Four protons in the 0h11/2 shell with a delta force: bounds on the lowest I = 12 level

Four protons occupy one j = 11/2 orbit, a finite basis of 12 states, as in the simplest model of ¹⁵⁰Er on a ¹⁴⁶Gd core. In MeV,
H = −2 n₀ − 0.49 n₂ − 0.26 n₄ − 0.16 n₆ − 0.11 n₈ − 0.06 n₁₀,
where n_J counts the pairs of angular momentum J = 0, 2, …, 10. The pair energies are those of an attractive contact force, scaled and rounded. Bound E, the lowest of the two levels with total spin I = 12.

Bounds are rounded outwards (lower ones down, upper ones up), and the certificate's collected terms down. Gaps and percentages come from the printed numbers.

⟨H⟩ depends only on the mean n_J ≥ 0, so minimizing it under any conditions that every state obeys bounds E from below. There are 4·3/2 = 6 pairs, so E ≥ 6·(−2) = −12. Written as a sum over pairs, I² fixes X = 6 n₂ + 20 n₄ + 42 n₆ + 72 n₈ + 110 n₁₀ at I(I + 1) + 4·2·j(j + 1) = 156 + 286 = 442. These sum rules give −4.205, at n₀ = 109/55 and n₁₀ = 221/55.

The square of the rank-k multipole operator (k = 2, …, 11) can't be negative. Recoupled into pairs, it is G_k = 4 + 2 Σ R_k(J) n_J ≥ 0, with R_k(J) = −12{11/2 11/2 J; 11/2 11/2 k} (a 6j symbol). With v particles unpaired (the seniority), the quasi-spin Casimir gives n₀ = (4 − v)(10 − v)/24. Only v = 4 occurs here, so n₀ = 0.

Of these 11 inequalities the minimum violates four. Each step imposes the violated one that raises the bound most. Bounds come from the unrounded minima.
1. Imposing n₀ ≤ 0 gives E ≥ −1.262, at n₂ = 109/52 and n₁₀ = 203/52. In its place, G₃ (which was −3.4) would give −2.690, G₅ (which was −2.6) would give −3.087 and G₇ (which was −0.45) would give −3.980.
2. G₃ = 4 − (6006 n₀ + 3198 n₂ − 1058 n₄ − 2730 n₆ + 294 n₈ + 2574 n₁₀)/3003 is −1.58 there. Imposing G₃ ≥ 0 gives E ≥ −1.112, at n₂ = 87/56, n₆ ≈ 0.8298 and n₁₀ ≈ 3.617.
Now all 11 hold. For a certificate, subtract the conditions with rounded multipliers, collect terms, and give all 6 pairs the lowest coefficient:
H ≥ H − 1.4 (−n₀) − 0.0952 G₃ − 0.00394 (X − 442)
≥ 1.3606 − 0.4096 n₀ − 0.4123 n₂ − 0.3724 n₄ − 0.4121 n₆ − 0.3844 n₈ − 0.4118 n₁₀
≥ 1.3606 − 6·0.4123 ≥ −1.114. The unrounded certificate, which isn't printed, proves the stronger −1.112.
Leaving out one group at a time, the linear program falls to −2.540 without seniority and to −1.262 without the odd-rank G_k, and can spare the even-rank G_k.

Trial states in this sector bound E from above. One of greatest G₂, with n_J ≈ 0, 0.78, 0.29, 0.95, 1.22, 2.76, gives E ≤ −0.908. The best I = 12 vector in 5 determinants (5 ms), with n_J ≈ 0, 0.81, 0.32, 0.68, 1.54, 2.65, gives E ≤ −0.917. The best vector's excess of 0.197 MeV over −1.114 comes from the certificate's terms (multiplier times value in the unrounded state), led by 0.0952·1.45 for G₃ (70%), 0.0279·1.54 for n₈ (22%) and 0.0399·0.325 for n₄ (7%).

For O of the form a†a†a† (T1) or a†a†a (T2), the three-body terms of O†O + OO† ≥ 0 cancel, which leaves 28 matrix conditions on the n_J, of size ≤ 6. Step 2 violates seven, above all T2 at rank 5/2. That one implies −94 n₀ − 3 n₂ + 130 n₄ + 52 n₆ + 134 n₈ − 63 n₁₀ ≥ 0, where step 2 has −189, and this cut alone gives −1.075. With all 28, a minimum (uncertified) has n_J ≈ 0, 1.03, 0.38, 0.52, 1.08, 2.99.
conditions | E ≥ | gap | time
sum rules | −4.205 | 169% | <1 ms
linear program | −1.112 | 10% | 1 ms
+ T1 | −1.112 | 10% | 20 ms
+ T2 | −0.986 | 3.6% | 50 ms
Gaps to the upper bound are shares of the 1.94 MeV spread of the pair energies. So −0.986 ≤ E ≤ −0.917 MeV, with the lower bound from the T2 row, whose own certificate isn't printed.

Nearby spins have these numbers of levels, two lower bounds and upper bound.
I | levels | linear program | + T1, T2 | E ≤
8 | 4 | −2.38 | −2.28 | −2.10
9 | 2 | −1.38 | −1.26 | −1.14
10 | 3 | −2.22 | −2.13 | −2.06
11 | 1 | −1.21 | −1.09 | −0.87
12 | 2 | −1.12 | −0.99 | −0.91
13 | 1 | −1.01 | −0.88 | −0.64
14 | 1 | −0.90 | −0.77 | −0.64
16 | 1 | −0.65 | −0.52 | −0.49
A further trial vector, of unrestricted spin, puts the ground state at or below −4.00. Run on all 15 possible spins, listed or not, the linear program proves that it has I = 0, the least bound among the rest being −2.64 at I = 2.